Relaxation rate of a facilitated spin chain with additive rates

In equilibrium the sites of an infinite chain independently hold 0 or 1, with probabilities 1/4 and 3/4. Site i is redrawn at a rate equal to the number of the sets {i + 1}, {i + 3} and {i − 1, i + 2} that hold only 1's. Bound the generator's gap Δ.

All bounds are rounded outwards (lower ones down, upper ones up). The percentage width comes from the printed bounds, as does the percentage after “at least”, which is rounded down.

Minus the generator is H = Σhᵢ, where hᵢ = g(1 − average over site i), and the rate g depends on the context, which is written with a dot for that site. A site with 111 on its right is always mobile, so that string can spread to free any site, and only constants are invariant.

On 2 free sites (in parentheses) between fixed ones, the slowest blocks of H are
0(00,01,10,11)001 (and 2 more with this spectrum): [[3,−3,0,0], [−1,4,0,−3], [0,0,3,−3], [0,−1,−1,2]]/4, eigenvalues 0, 1/2, 1, 3/2
0(00,01,10,11)010 (and 1 more with this spectrum): [[3,0,−3,0], [0,6,0,−6], [−1,0,4,−3], [0,−2,−1,3]]/4, characteristic polynomial x(16x³ − 64x² + 75x − 24), eigenvalues 0, 0.523, 1.35, 2.13
0(00,01,10,11)011 (and 2 more with this spectrum): [[6,−3,−3,0], [−1,7,0,−6], [−1,0,7,−6], [0,−2,−2,4]]/4, characteristic polynomial x(4x − 7)(4x² − 17x + 16), eigenvalues 0, (17 − √33)/8, 7/4, (17 + √33)/8
0(00,01,10,11)101: [[6,−6,0,0], [−2,5,0,−3], [0,0,6,−6], [0,−1,−2,3]]/4, characteristic polynomial x(x − 2)(2x² − 6x + 3), eigenvalues 0, (3 − √3)/2, 2, (3 + √3)/2
0(01,11)000 (and 1 more with this spectrum): [[3,−3], [−1,1]]/4, eigenvalues 0, 1
1(00,01,10,11)100: [[6,−3,−3,0], [−1,7,0,−6], [−1,0,4,−3], [0,−2,−1,3]]/4, eigenvalues 0, 1, 3/2, 5/2

On 3 free sites, the slowest blocks of H are
0(000,001,010,011,100,101,110,111)001: [[3,−3,0,0,0,0,0,0], [−1,4,0,−3,0,0,0,0], [0,0,6,−3,0,0,−3,0], [0,−1,−1,5,0,0,0,−3], [0,0,0,0,3,−3,0,0], [0,0,0,0,−1,4,0,−3], [0,0,−1,0,0,0,4,−3], [0,0,0,−1,0,−1,−1,3]]/4, characteristic polynomial x(2x − 1)(x − 1)²(2x − 3)²(4x² − 10x + 3), eigenvalues 0, (5 − √13)/4, 1/2, 1 (×2), 3/2 (×2), …
0(001,011,101,111)000: [[3,−3,0,0], [−1,4,0,−3], [0,0,3,−3], [0,−1,−1,2]]/4, eigenvalues 0, 1/2, 1, 3/2
1(000,001,010,011,100,101,110,111)001: [[3,−3,0,0,0,0,0,0], [−1,7,0,−3,0,−3,0,0], [0,0,6,−3,0,0,−3,0], [0,−1,−1,8,0,0,0,−6], [0,0,0,0,3,−3,0,0], [0,−1,0,0,−1,5,0,−3], [0,0,−1,0,0,0,4,−3], [0,0,0,−2,0,−1,−1,4]]/4, characteristic polynomial x(2x − 1)(x − 1)(2x − 3)²(x − 2)(4x² − 14x + 7), eigenvalues 0, 1/2, (7 − √21)/4, 1, 3/2 (×2), …

Upper bounds. A test function Σₓe^(ikx)uₓ gives Δ ≤ f/S, its Dirichlet form over its variance, per site. Below, [w] is 1 where the string w occurs and 0 elsewhere. For u = [000000] at k = 0, f sums probability × rate × |change|² over one direction of each move that contributes: 00000(1→0)001 9/262144 × 1/4 × 9; 00000(1→0)011 27/262144 × 1/4 × 4; 00000(1→0)100 9/262144 × 1/4 × 1; 00000(1→0)101 27/262144 × 1/2 × 1; 00000(1→0)110 27/262144 × 1/4 × 1; 00000(1→0)111 81/262144 × 1/2 × 1; 10000(1→0)001 27/262144 × 1/4 × 4; 10000(1→0)011 81/262144 × 1/4 × 1; 1000(1→0)001 27/65536 × 1/4 × 1. S is the Fourier sum of the covariances at all distances, and both come from unrounded values. The best few distinct bounds from each length of string, with k the best multiple of π/2 or π/3 for each u:
u | mean | covariance at distance 0, 1, … | k | S | f | Δ ≤
[0] | 1/4 | 3/16 | 0 | 3/16 | 99/256 | 33/16
[00] | 1/16 | 15/256, 3/256 | 0 | 21/256 | 153/1024 | 51/28
[10] | 3/16 | 39/256, −9/256 | π | 57/256 | 495/1024 | 165/76
[000] | 1/64 | 63/4096, 15/4096, 3/4096 | 0 | 99/4096 | 369/8192 | 41/22
[101] | 9/64 | 495/4096, −81/4096, 27/4096 | π | 711/4096 | 3105/8192 | 345/158
[0000] | 1/256 | 255/65536, 63/65536, 15/65536, 3/65536 | 0 | 417/65536 | 369/32768 | 246/139
[00000] | 1/1024 | 0.000976, 0.000243, 0.0000601, 0.0000143, … | 0 | 1695/1048576 | 369/131072 | 984/565
[000000] | 1/4096 | 0.000244, 0.0000610, 0.0000152, 3.76×10⁻⁶, … | 0 | 0.000406 | 0.000704 | 1.74
Optimizing u on 2, 3, 7, 9 sites (2, 4, 64, 256 parameters, 0.4 s) gives Δ ≤ 1.70, 1.55, 1.28, 1.23 at k = 0.

Lower bounds. Let εₘ be the least nonzero level of m consecutive terms with the worst fixed boundary. Terms more than 3 apart commute, so their products are ≥ 0, and ‖h‖ ≤ 3. Squaring the block and adding its translates, as Knabe did, then gives Δ ≥ (mεₘ − 3² × 3)/(m − 3), which no length below makes positive. More flexibly, a semidefinite program makes Σᵢⱼhᵢhⱼ/(m − |i − j|) − γΣhᵢ/m + Y⊗1 − 1⊗Y ≥ 0 on the block, where Y acts on the excited states of m − 1 terms, within each class of strings that they connect. Over all translates Y cancels and only distant products are missing, so H² ≥ γH and Δ ≥ γ.
m | largest matrix | εₘ ≥ | that boundary | unknowns in Y | γ | seconds
4 | 16 | 1/2 | 0…001 | 406 | 0.918 | 0.2
5 | 32 | 1/2 | 0…001 | 1750 | 0.999 | 1
6 | 64 | 1/2 | 0…001 | 7254 | 0.999 | 51
7 | 128 | 0.499999 | 0…001 | – | not run | 0.1
8 | 256 | 0.499999 | 0…001 | – | not run | 0.6

What mattered at m = 5. Each version of that inequality is limited by a worst block state (uncertified), whose products at distance 0, 1, … add up to about the best γ, in units of its energy. With Y = 0 it has 1, 20, 2, 12, 65% of its energy on successive terms, whereas Y forces equal shares.
version | % of its energy in the leading contexts | products by distance | γ
Y = 0 | 0·001: 77, 0·100: 12, 1·001: 6, 0·110: 2, the rest: 3 | 1.015, −0.326, 0.302, −0.853, 0.001 | 0.140
no products beyond distance 3 | 0·001: 38, 0·100: 16, 0·011: 14, 0·110: 8, the rest: 24 | 1.202, −0.116, 0.405, −0.540 | 0.951
full | 1·100: 75, 0·100: 25 | 1.000, ≈0, ≈0, ≈0, ≈0 | 0.999

So 0.999 ≤ Δ ≤ 1.23, a width of 19% of the upper bound. The level ε₈ ≤ 0.500001, with 17, 17, ≈0, ≈0, ≈0, ≈0, 33, 33% of its energy on successive terms (averaged over its degenerate states), lies at least 49% below Δ: the ends put it inside the bulk gap.